A spin glass with local fields on the kagome lattice, repeating every 18 sites

The infinite kagome lattice consists of the integer points (x, y) with x and y not both even, with metric R² = x² + xy + y². Spins σ = ±1 have H = −Σ J σσ′ − Σ η σ, with bonds on the pairs at R² = 1. The couplings have periods (6,0) and (0,4). A cell's sites are a (1,0), b (3,0), c (5,0), d (0,1), e (1,1), f (2,1), g (3,1), h (4,1), i (5,1), j (1,2), k (3,2), l (5,2), m (0,3), n (1,3), o (2,3), p (3,3), q (4,3), r (5,3). Two letters name a bond, which may cross into the next cell. Unless listed, J = 1 and η = 0.

Sample 1: J = −1 on bg, bq, ci, cr, di, fg, jm, jn; η = −1 on f, g; η = 1 on d, e; η = 2 on j, k, p.
Sample 2: J = −1 on ao, cr, gh; η = −1 on p; η = 1 on b; η = −2 on e, j, k, r; η = 2 on g, l.
Sample 3: J = −1 on an, bf, hi, kp, op; η = −1 on a, j, n; η = 1 on d, g, p; η = −2 on e; η = 2 on f, h, l, m, r.
Sample 4: J = −1 on ad, an, hk, pq; η = −1 on e; η = 1 on b, f; η = −2 on o, q, r; η = 2 on l.

Bound each sample's ground-state energy per cell, E₀, over all configurations of the infinite lattice.

Per cell, E = −S + 2W, where S is the sum of the strengths |J| and |η|, and W is that sum over the broken (positive) terms. A loop with a negative product of J, or a path [a…b] with a negative product of J and its two end fields, must break one of these terms. If such loops and paths are weighted so that those through each term add to at most its strength, their total weight is at most W. Those tried here repeat no letter, paths have at most 6 terms, and loops must close in the infinite lattice.

Sample 1 has S = 46. Its shortest candidates have 3 terms ([ef], [fg], [fj], [gk], bpq, chi, cmr, dil), and the best weights give W ≥ 6. Breaking bp, ch, cm, di, gk, f in every cell (a single letter is a field) would pay for these, but gives [ghk] no break. Allowing up to 4, 5, 6 terms (15, 30, 83 candidates) gives 6, 8, 9.
The certificate puts weight 1 on bpq, chi, cmr, dil, [ghk], [dejf], [efgkp], [jmnok], [jnaop]. So E₀ ≥ −46 + 2·9 = −28.
Setting σ = −1 only on c, g, h, i, l, m, n, q, r breaks an, ci, cr, dl, gk, hk, no, pq, f, so W = 9 and E₀ = −28. The shortest loops and paths proved 67% of W. A ground state can break terms with spare strength only at zero density, and here these are ad, ae, bf, bg, lq, lr, qr.

Sample 2 has S = 50. Its shortest candidates have 3 terms ([bp], [gk], [lr], ano, cmr, ghk), and the best weights give W ≥ 5. Breaking an, bp, cm, gk, lr in every cell would pay for these, but gives [bfj] no break. Allowing up to 4 terms (19 candidates) gives 8.
The certificate puts weight 1 on ano, cmr, ghk, [lr], [bfj], [edl], [efg], [gbp]. So E₀ ≥ −50 + 2·8 = −34.
Setting σ = −1 on the whole cell breaks ao, cr, gh, b, g, l, so W = 8 and E₀ = −34. The shortest loops and paths proved 63% of W. Strength is spare on ad, ae, bq, ch, ci, di, ej, hi, il, jm, jn, ko, kp, lq, mn, op, pq, qr, j, k, r.

Sample 3 has S = 54. Its shortest candidates have 3 terms ([ad], [an], [de], [ef], [fj], [jm], [mn], ano, bfg, chi), and the best weights give W ≥ 7. Breaking ao, bf, ch, ef, d, j, n in every cell would pay for these, but gives [adl] no break. Allowing up to 4, 5, 6 terms (34, 99, 269 candidates) gives 9, 9, 10.
The certificate puts weight 1 on ano, bfg, chi, [ad], [ef], [fj], [mn], [ejm], [hkop], [gkpqr]. So E₀ ≥ −54 + 2·10 = −34.
Setting σ = +1 on the whole cell breaks an, bf, hi, kp, op, a, e, j, n, so W = 10 and E₀ = −34. The shortest loops and paths proved 70% of W. Strength is spare on ae, bp, bq, cm, cr, de, di, dl, gh, il, jn, lq, lr, mr, h, l, r.

Sample 4 has S = 47. Its shortest candidates have 3 terms ([bq], [ef], [lq], [lr], ade, ano, bpq, ghk), and the best weights give W ≥ 7. Breaking ad, an, bq, ef, gh, lq, lr in every cell would pay for these, but gives [bpo] no break. Allowing up to 4 terms (17 candidates) gives 8.
The certificate puts weight 1 on ade, ano, ghk, [bq], [ef], [lr], [lqr], [opq]. So E₀ ≥ −47 + 2·8 = −31.
Setting σ = −1 on the whole cell breaks ad, an, hk, pq, b, f, l, so W = 8 and E₀ = −31. The shortest loops and paths proved 88% of W. Strength is spare on bf, bg, bp, ch, ci, cm, cr, di, dl, ej, fg, fj, hi, il, jm, jn, ko, kp, mn, mr, o.

All this took 2 s.